Ground-state bootstrap of a circuit of six Josephson junctions on three islands

Superconducting islands 1, 2 and 3 and the ground, 0, are joined by the junctions 1–0 (area 0.5), 1–2 (two pairs at a time, flux phase π), 1–3 (area 0.5), 2–0 (two pairs at a time), 2–3 (area 0.5) and 3–0. A junction of the default area, 1, has capacitance C and Josephson energy 15, in units of e²/2C. A further capacitance 0.5C joins 1–3. H = 4nᵀc⁻¹n + V, where c is the capacitance matrix in units of C, nⱼ = −i ∂/∂φⱼ counts Cooper pairs, with no cut-off, and
  V = −7.5 cos φ₁ − 15 cos φ₃ − 7.5 cos(φ₁ − φ₃) − 15 cos 2φ₂ − 7.5 cos(φ₂ − φ₃) + 15 cos(2φ₁ − 2φ₂).
Bound the ground energy E₀ on both sides.

Bounds are rounded outwards (lower ones down, upper ones up). Gaps and growth factors come from the printed numbers.

Here c = [2.5, −1, −1; −1, 2.5, −0.5; −1, −0.5, 2.5], so the charging energy is (8n₁² + 8n₁n₂ + 8n₁n₃ + 7n₂² + 6n₂n₃ + 7n₃²)/3. The ground state is invariant under (φ₁, φ₂, φ₃) → (−φ₁, −φ₂, −φ₃). For an angle θ, write i[H, θ] = 2κm with [θ, m] = i, and V′ = i[m, V]. The stationarity of m sin tθ is the recursion 2κt⟨m cos tθ m⟩ = ⟨V′ sin tθ⟩ − ½κt³⟨cos tθ⟩. For instance, at t = 1:
  θ = 2φ₁ − 2φ₂: κ = 28/3, m = (4n₁ − 3n₂ + n₃)/14, V′ = (60 sin φ₁ + 30 sin φ₃ + 45 sin(φ₁ − φ₃) − 180 sin 2φ₂ − 60 sin(φ₂ − φ₃) − 420 sin(2φ₁ − 2φ₂))/28
    ⟨m cos θ m⟩ = (−1260 + 540⟨cos 2φ₁⟩ + 180⟨cos(φ₁ − 2φ₂)⟩ + 180⟨cos(2φ₁ − φ₂ − φ₃)⟩ − 784⟨cos(2φ₁ − 2φ₂)⟩ + 135⟨cos(φ₁ − 2φ₂ + φ₃)⟩ − 180⟨cos(3φ₁ − 2φ₂)⟩ − 90⟨cos(2φ₁ − 2φ₂ + φ₃)⟩ + 90⟨cos(2φ₁ − 2φ₂ − φ₃)⟩ − 135⟨cos(3φ₁ − 2φ₂ − φ₃)⟩ − 180⟨cos(2φ₁ − 3φ₂ + φ₃)⟩ − 540⟨cos(2φ₁ − 4φ₂)⟩ + 1260⟨cos(4φ₁ − 4φ₂)⟩)/3136
  θ = φ₁: κ = 8/3, m = n₁ + 0.5n₂ + 0.5n₃, V′ = 7.5 sin φ₁ + 7.5 sin φ₃ + 3.75 sin(φ₁ − φ₃) + 15 sin 2φ₂ − 15 sin(2φ₁ − 2φ₂)
    ⟨m cos θ m⟩ = (90 − 32⟨cos φ₁⟩ + 45⟨cos φ₃⟩ − 90⟨cos 2φ₁⟩ − 90⟨cos(φ₁ + φ₃)⟩ + 90⟨cos(φ₁ − φ₃)⟩ − 45⟨cos(2φ₁ − φ₃)⟩ − 180⟨cos(φ₁ + 2φ₂)⟩ + 180⟨cos(3φ₁ − 2φ₂)⟩)/128

For a real periodic F, H is the local energy ε = (H exp F)/exp F plus a positive form in the operators ∂ⱼ − ∂ⱼF. Take
  F = 0.3 cos φ₁ + 1.6 cos φ₃ + 0.7 cos(φ₁ − φ₃) + 0.6 cos 2φ₂ + 0.6 cos(φ₂ − φ₃) − 0.6 cos(2φ₁ − 2φ₂)
  ∂₁F = −0.3 sin φ₁ − 0.7 sin(φ₁ − φ₃) + 1.2 sin(2φ₁ − 2φ₂)
  ∂₂F = −1.2 sin 2φ₂ − 0.6 sin(φ₂ − φ₃) − 1.2 sin(2φ₁ − 2φ₂)
  ∂₃F = −1.6 sin φ₃ + 0.7 sin(φ₁ − φ₃) + 0.6 sin(φ₂ − φ₃)
  ε = (−4511 − 4692 cos φ₁ − 768 cos φ₂ − 6928 cos φ₃ + 936 cos 2φ₁ + 384 cos(φ₁ + φ₃) − 3904 cos(φ₁ − φ₃) − 336 cos(φ₁ − φ₂) − 5640 cos 2φ₂ − 576 cos(φ₂ + φ₃) − 3540 cos(φ₂ − φ₃) + 1792 cos 2φ₃ + 168 cos(2φ₁ − φ₃) + 288 cos(φ₁ + 2φ₂) + 672 cos(φ₁ − 2φ₃) + 1152 cos(2φ₂ + φ₃) − 1152 cos(2φ₂ − φ₃) + 768 cos(φ₂ − 2φ₃) + 343 cos(2φ₁ − 2φ₃) + 576 cos(2φ₁ − φ₂ − φ₃) + 5640 cos(2φ₁ − 2φ₂) + 168 cos(φ₁ + 2φ₂ − φ₃) + 336 cos(φ₁ + φ₂ − 2φ₃) + 504 cos(φ₁ − 2φ₂ + φ₃) − 168 cos(φ₁ − 2φ₂ − φ₃) + 1008 cos 4φ₂ + 576 cos(3φ₂ − φ₃) + 288 cos(2φ₂ − 2φ₃) − 288 cos(3φ₁ − 2φ₂) − 384 cos(2φ₁ − 2φ₂ + φ₃) + 384 cos(2φ₁ − 2φ₂ − φ₃) − 504 cos(3φ₁ − 2φ₂ − φ₃) − 576 cos(2φ₁ − 3φ₂ + φ₃) − 864 cos(2φ₁ − 4φ₂) + 1008 cos(4φ₁ − 4φ₂))/600
A sum of squares proves ε ≥ −40.9, so E₀ ≥ −40.9.

At level L, an operator O combines products of up to L of V's exponentials, and of up to L − 1 with one nⱼ. Every state has ⟨O†O⟩ ≥ 0, and the ground state is stationary and has ⟨O†[H, O]⟩ ≥ 0 too. The least and greatest ⟨H⟩ that they allow bound E₀, by exactly checked semidefinite duals. The gap is from the lower bound to the best trial energy, relative to the zero-point energy, E₀ − min V ≈ 19.7.

L | operators | lower, from ⟨O†O⟩ alone | lower | upper | gap | seconds
1 | 16 | −40.3 | −39.6 | none | 0.14 | 0.2
2 | 114 | −36.90 | −36.794 | −23.0 | 9.1×10⁻⁴ | 130

Trial states give E₀ ≤ −32.9 (a product state) and E₀ ≤ −36.776 (all |nⱼ| ≤ 13). With constraints left out at level 2:

restriction | lower | distance from the best trial energy grows by
no new operator uses φ₁ | −36.806 | ×1.7
no new operator uses φ₁ − φ₃ | −36.807 | ×1.7
no new operator uses φ₂ − φ₃ | −36.848 | ×4.0

The constraints bound other means too. The last two columns are uncertified.

mean of | certified at level 2, with ⟨H⟩ ≤ the trial energy | an optimum of ⟨O†O⟩ ≥ 0 at level 1 | product state
cos φ₁ | [0.416, 0.437] | 0.48 | 0.48
cos(2φ₁ − 2φ₂) | [−0.610, −0.566] | −0.63 | −0.36

The harmonic approximation min V + ½Σω, with min V ≈ −56.437 and ω ≈ 8.87, 13.85, 19.65, gives −35.252, which is provably too high.